Temple's bound for an excited level of H₇⁶⁺ as a piece of the simple cubic lattice

Nuclei 1–7, each of charge 1, are fixed at (0,0,1), (0,1,1), (1,0,0), (1,0,1), (1,1,1), (2,0,1) and (2,1,1), in units of 2. An electron in ℝ³, at distances r₁, …, r₇ from them, has H = −½Δ − 1/r₁ − … − 1/r₇ in atomic units. We enclose the lowest level E that transforms like x under Cs, about the centroid, from a trial function's mean ⟨H⟩ and variance σ².

Bounds are rounded outwards (lower ones down, upper ones up), and gaps come from the printed numbers. Each basis's ⟨H⟩ and Eckart's numerator are rounded up, and ρ and Eckart's denominator down.

The point group Cs makes the sites within {1,6} and {2,7} equivalent. The distances, which the sums use unrounded, are
site | to 1 | to 2 | to 3 | to 4 | to 5 | to 6 | to 7 | others' charge/distance, summed
1 | 0 | 2 | 2.83 | 2 | 2.83 | 4 | 4.47 | 2.18
2 | 2 | 0 | 3.46 | 2.83 | 2 | 4.47 | 4 | 2.12
3 | 2.83 | 3.46 | 0 | 2 | 2.83 | 2.83 | 3.46 | 2.14
4 | 2 | 2.83 | 2 | 0 | 2 | 2 | 2.83 | 2.71
5 | 2.83 | 2 | 2.83 | 2 | 0 | 2.83 | 2 | 2.56

All trial functions below have E's symmetry. If ρ is at most the next level of that symmetry, then ⟨(H−E)(H−ρ)⟩ ≥ 0, so E ≥ ⟨H⟩ − σ²/(ρ − ⟨H⟩) once ⟨H⟩ < ρ. Birman–Schwinger with N Sturmian shells on each of the 7 sites and a bounded tail certifies these floors under the first three such levels:
N | lowest | second | third | time
2 | −4.55 | −4.48 | −3.39 | 30 ms
4 | −3.00 | −2.62 | −2.02 | 40 ms
6 | −2.84 | −2.32 | −1.87 | 80 ms
8 | −2.82 | −2.27 | −1.85 | 0.4 s
10 | −2.811 | −2.256 | −1.848 | 2.0 s
So take ρ = −2.26.

As a first trial function u, add up
e^(−0.15rᵢ²) + 10e^(−0.8rᵢ²) + 3e^(−5rᵢ²) for i = 1, and its negative for i = 6;
e^(−0.15rᵢ²) + 8e^(−0.8rᵢ²) + 3e^(−5rᵢ²) for i = 2, and its negative for i = 7.
With T = −½Δ and V = T − H, normalized u has ⟨T⟩ = 0.813, ⟨V⟩ = 3.461, ‖Tu‖² = 1.687, 2⟨Tu,Vu⟩ = 7.595 and ⟨V²⟩ = 13.469. So ⟨H⟩ is in [−2.649, −2.648] and σ² = ‖Hu‖² − ⟨H⟩² ≈ 1.687 − 7.595 + 13.469 − 7.015, from unrounded integrals, is at most 0.546, which gives E ≥ −2.649 − 0.546/0.388 ≥ −4.06.

Now give each site Gaussians with exponents 0.015×2.5ʲ, j = 0–32 for s, 0–16 for p, 0–7 for d and 2–5 for f, and keep their combinations of that symmetry; the interval integrals take 26 s. Temple uses the Ritz vector, and Lehmann's bound is Temple's maximized over the basis, which grows in j or in angular momentum, whichever gives the smaller σ². The split is the percentage of σ² within 0.1 of a site, from 0.1 to 1, and beyond 1 (uncertified).
basis | size | ⟨H⟩ | σ² ≤ | split | Temple | Lehmann | its gap/(−E)
s, j≤4 | 10 | −2.651 | 0.624 | 31/49/20 | −4.25 | −4.12 | 52%
s, j≤7 | 16 | −2.688 | 0.405 | 55/23/22 | −3.64 | −3.53 | 30%
s, j≤11 | 24 | −2.689 | 0.211 | 24/32/44 | −3.19 | −3.13 | 16%
sp, j≤11 | 132 | −2.796 | 0.0620 | 64/10/26 | −2.92 | −2.91 | 4.1%
sp, j≤16 | 187 | −2.7965 | 0.0266 | 16/23/61 | −2.847 | −2.838 | 1.5%
spd, j≤16 | 315 | −2.80382 | 0.00466 | 86/3/11 | −2.8124 | −2.8122 | 0.30%
spd, j≤21 | 325 | −2.80382 | 0.00107 | 39/15/46 | −2.8058 | −2.8057 | 0.067%
spdf, j≤21 | 417 | −2.803938 | 0.000443 | 92/3/5 | −2.80476 | −2.80473 | 0.028%
spdf, j≤26 | 427 | −2.803938 | 7.90×10⁻⁵ | 54/17/29 | −2.80409 | −2.80407 | 0.0047%
spdf, j≤32 | 439 | −2.8039382 | 4.03×10⁻⁵ | 9/33/58 | −2.804013 | −2.803999 | 0.0022%
In the last row Temple's bound is 4.03×10⁻⁵/0.544 ≈ 7.4×10⁻⁵ under ⟨H⟩, and beats the Sturmian floor −2.811.

Raising the top exponent from 3.4×10⁶ to 3.3×10⁸ divides σ² by 5.6 and lifts Temple's bound by 0.00067, while the unrounded ⟨H⟩ moves by less than 10⁻⁹. A missing cusp costs variance in proportion to (charge × ψ)² at the site. The best ψ has |ψ| = 0.35 at {1,6}, |ψ| = 0.30 at {2,7}, |ψ| < 0.0001 at {3}, |ψ| < 0.0001 at {4} and |ψ| < 0.0001 at {5}, which, counting every site, predicts shares of 58%, 42%, <1%, <1% and <1%; within 0.1 of the sites, the row spdf, j≤21 has 57%, 43%, <1%, <1% and <1%.

Leaving out some of the 439 functions moves the two unrounded bounds as follows:
left out | ⟨H⟩ rises by | Lehmann falls by
j>11 | 4.1×10⁻⁶ | 0.067
exponents up to 0.0375 | 6.4×10⁻⁸ | 4.9×10⁻⁷
p | 0.0020 | 0.025
d | 0.0044 | 0.019
f | 0.00011 | 0.00089
those on {1,6} | 0.022 | 0.025
those on {2,7} | 0.017 | 0.015
those on {3} | 5.3×10⁻⁵ | 0.00065
those on {4} | 0.00033 | 0.0044
those on {5} | 0.00027 | 0.0031

The second level's floor from N = 2, −4.48, is under E itself and can't serve as ρ. With ρ = −2.62 from N = 4, Temple's last gap would be 0.00022 in place of 7.4×10⁻⁵. Lehmann's method with two levels under ρ = −1.85 gives E ≥ −2.803973. Its floor for the second level of this symmetry, with the second Ritz value, puts that level in [−2.244060, −2.244003], which is [0.559878, 0.559970] above E. By Eckart's inequality, at most (⟨H⟩ − E)/(ρ − E) ≤ 3.5×10⁻⁵/0.543 ≤ 6.5×10⁻⁵ of the last Ritz vector's squared norm lies outside the true state. Altogether −2.803973 ≤ E ≤ −2.8039382.